Relaxation rate of a birth–death process with division

A count n = 0, 1, 2, … rises by one at rate b(n) = 3 + n (inflow + division) and falls by one at rate d(n) = 3 min(n, 5) + 2 max(n − 5, 0) (service + impatience). Bound the generator's gap Δ, with no cut-off on n.

Bounds are rounded outwards (lower ones down, upper ones up), and the constant B in Hardy's inequality is rounded up. Percentages come from the printed bounds.

For any observable f, the differences f(n+1) − f(n) decay under a tridiagonal matrix whose row n is −d(n), a(n) = b(n) + d(n+1), −b(n+1). Constants drop out, so its lowest level is Δ. A positive trial vector with successive ratios v(n) gives Chen's Barta-type bound Δ ≥ inf κ(n), κ = a(n) − d(n)/v(n−1) − b(n+1)v(n).
With v = 1, κ = 1 for n ≥ 5, and runs 2, 2, 2, 2, 2, 1, 1, 1, …. Its least value is at n = 5, so Δ ≥ 1.
With v = 9/8, κ = (7n + 76)/72 for n ≥ 5, and runs 1.5, 41/24, 23/12, 2.125, 7/3, 37/24, …. Its least value is at n = 0, so Δ ≥ 3/2.

From π(n+1)/π(n) = b(n)/d(n+1), the equilibrium π runs 0.295, 0.295, 0.197, 0.109, 0.055, 0.026, 0.012, 0.0057, 0.0027, …, with median 1. Hardy's inequality gives Δ ≥ 1/(4B), where B is the largest product of a tail's probability and the resistance Σ1/(πb) between it and the median. From the unrounded π, the largest on each side are 1/b(0) = 1/3 for n = 0 and 0.2125 × 1.862 for n ≥ 3. So Δ ≥ 1/(4 × 0.396) ≥ 0.631.

To force κ ≥ x, take p(n) = b(n+1)v(n) from the pivots p(n) = a(n) − x − b(n)d(n)/p(n−1):
n | b | d | a | p at x = 1.85, rounded down | at 1.86, up
0 | 3 | 0 | 6 | 4.15 | 4.14
1 | 4 | 3 | 10 | 5.258 | 5.242
2 | 5 | 6 | 14 | 6.444 | 6.417
3 | 6 | 9 | 18 | 7.77 | 7.725
4 | 7 | 12 | 22 | 9.339 | 9.267
5 | 8 | 15 | 25 | 10.3 | 10.2
6 | 9 | 17 | 28 | 11.29 | 11.14
7 | 10 | 19 | 31 | 12.32 | 12.09
8 | 11 | 21 | 34 | 13.4 | 13.04
9 | 12 | 23 | 37 | 14.55 | 13.98
10 | 13 | 25 | 40 | 15.81 | 14.9
11 | 14 | 27 | 43 | 17.24 | 15.78
12 | 15 | 29 | 46 | 18.91 | 16.58
13 | 16 | 31 | 49 | 20.92 | 17.23
14 | 17 | 33 | 52 | – | 17.59
15 | 18 | 35 | 55 | – | 17.33
16 | 19 | 37 | 58 | – | 15.58
17 | 20 | 39 | 61 | – | 9.076
18 | 21 | 41 | 64 | – | −32.72
As p(13) ≥ (6/5)b(14), continue with v = 6/5. Then κ(14 + j) − 1.85 ≥ (8j + 63)/60 ≥ 0, so Δ ≥ 1.85. The pivot −32.72 shows that a finite block has a level at or below 1.86, so Δ ≤ 1.86.

The same two tests, with x optimized:
pivots kept | tail v | Δ ≥ | Δ ≤ | width over the best upper bound | seconds
4 | 6/5 | 1.69 | 2.63 | 51% | 0.02
8 | 8/7 | 1.840 | 2.01 | 9.2% | 0.02
12 | 11/10 | 1.8550 | 1.886 | 1.7% | 0.02
15 | 11/10 | 1.85653 | 1.8644 | 0.42% | 0.02
19 | 21/20 | 1.85733 | 1.85829 | 0.052% | 0.02
23 | 21/20 | 1.85734 | 1.85746 | 0.0065% | 0.02
27 | 21/20 | 1.85735 | 1.85737 | 0.0011% | 0.02

So 1.85735 ≤ Δ ≤ 1.85737, a width of 0.0011% of the upper bound. Hardy reaches 34% of that bound, and v = 9/8 reaches 81%. The test function n has ⟨b⟩/Var n ≈ 4.52/2.40, about 1.01 times that bound (uncertified).